The best order of 5 unequal ions in a linear harmonic trap

5 classical particles move on the x axis: 1 of kind A (charge q = 1, trap energy 2x²), 3 of kind B (charge q = 2, trap energy 1.5x²) and 1 of kind C (charge q = 3, trap energy 1.5x²). A pair at distance r adds qq′/r. Find the order in the ground state, and enclose its energy E₀.

Bounds, including the cost of other orders, are rounded outwards (lower ones down, upper ones up), and the closest rival's energy down and its slack up. Percentages come from the printed bounds.

Clusters first. Write each trap energy as kx²/2. The k total 16, so Lagrange's identity bounds the trap energy below by Σ_pairs kk′r²/32, and each pair can be minimized alone.
pair | number | energy | best r | minimum
AB | 3 | (3/8)r² + 2/r | 1.387 | 2.1634
AC | 1 | (3/8)r² + 3/r | 1.587 | 2.8348
BB | 3 | (9/32)r² + 4/r | 1.923 | 3.1201
BC | 3 | (9/32)r² + 6/r | 2.201 | 4.0885
So E₀ ≥ 30.95. The sum of a triple's three such pair energies has the minimum (certified as below) BAB 7.695 (×3), BAC 9.292 (×3), BBB 10.444 (×1), BBC 12.387 (×3). Each pair lies in 3 triples, and dividing the total by 3 gives E₀ ≥ 32.85. The 5 clusters of 4, divided by 3, give 35.45.

In a fixed order each pair energy is convex in x′ − x, so it lies above its tangent at trial positions, a constant force qq′/r². The particles then decouple. With G the net force on one from the others, minimizing kx²/2 − Gx gives E ≥ E_trial − Σ (kx − G)²/(2k) for that whole order. Take BBABC at −1.82, −0.79, −0.04, 0.71, 1.95. For each later particle, a row gives the distance, the pair energy and the force on that particle.
B₁ | 1.03, 3.883495, 3.77 | 1.78, 1.123596, 0.631 | 2.53, 1.581028, 0.625 | 3.77, 1.591512, 0.422
B₂ | 0.75, 2.666667, 3.556 | 1.5, 2.666667, 1.778 | 2.74, 2.189781, 0.799
A₃ | 0.75, 2.666667, 3.556 | 1.99, 1.507538, 0.758
B₄ | 1.24, 4.83871, 3.902
particle | G | kx | slack
B₁ | −5.448 | −5.46 | 2.4×10⁻⁵
B₂ | −2.363 | −2.37 | 8.2×10⁻⁶
A₃ | −0.127 | −0.16 | 0.00014
B₄ | 2.057 | 2.13 | 0.00089
C₅ | 5.881 | 5.85 | 0.00016
The rows' pair energies sum to 8.179631 + 7.523115 + 4.174205 + 4.83871, and the trap adds 12.367850. The minimum for BBABC is therefore in [37.0822, 37.0836].

trial for BBABC | lower | upper | gap/E₀
equal spacing 0.9 from −1.8, matched to the equilibrium | 27 | 39 | 32%
equilibrium rounded to 0.1 | 36.71 | 37.13 | 1.1%
equilibrium rounded to 0.01 | 37.0822 | 37.0836 | 0.0038%
equilibrium rounded to 0.001 | 37.083353 | 37.083369 | 4.3×10⁻⁵%
Measured from the final upper bound, the cluster bounds leave 17%, 11% and 4.4%.

The closest rival, BBBAC, taken at −1.9, −0.9, 0, 0.7, 1.8, has the unbalanced forces −0.142, 0.157, 0.113, −0.121, 0.193, so it can't go below its energy less its slack, 37.800 − 0.018 = 37.782. Certifying all 10 orders (up to reflection) at their equilibria, in interval arithmetic, took 0.02 s.
rank | order | spacings | E, at least
1 | BBABC | 1.03, 0.75, 0.75, 1.24 | 37.083366
2 | BBBAC | 1.01, 0.90, 0.69, 1.12 | 37.796
3 | BABBC | 0.91, 0.68, 0.90, 1.23 | 38.004
4 | BBACB | 1.03, 0.76, 0.88, 1.14 | 38.60
5 | BABCB | 0.91, 0.67, 1.04, 1.13 | 39.62
6 | BACBB | 0.92, 0.78, 1.03, 1.01 | 39.97
7 | ABBBC | 0.65, 0.86, 0.89, 1.22 | 40.80
8 | ACBBB | 0.74, 1.01, 0.89, 1.00 | 42.39
9 | ABBCB | 0.65, 0.86, 1.03, 1.12 | 42.49
10 | ABCBB | 0.64, 0.98, 1.01, 1.00 | 42.95
The first equilibrium's energy is at most 37.083367. So 37.083366 ≤ E₀ ≤ 37.083367, and the ground state is BBABC. Any inequivalent order costs at least 0.71 more, about 1.9% of E₀.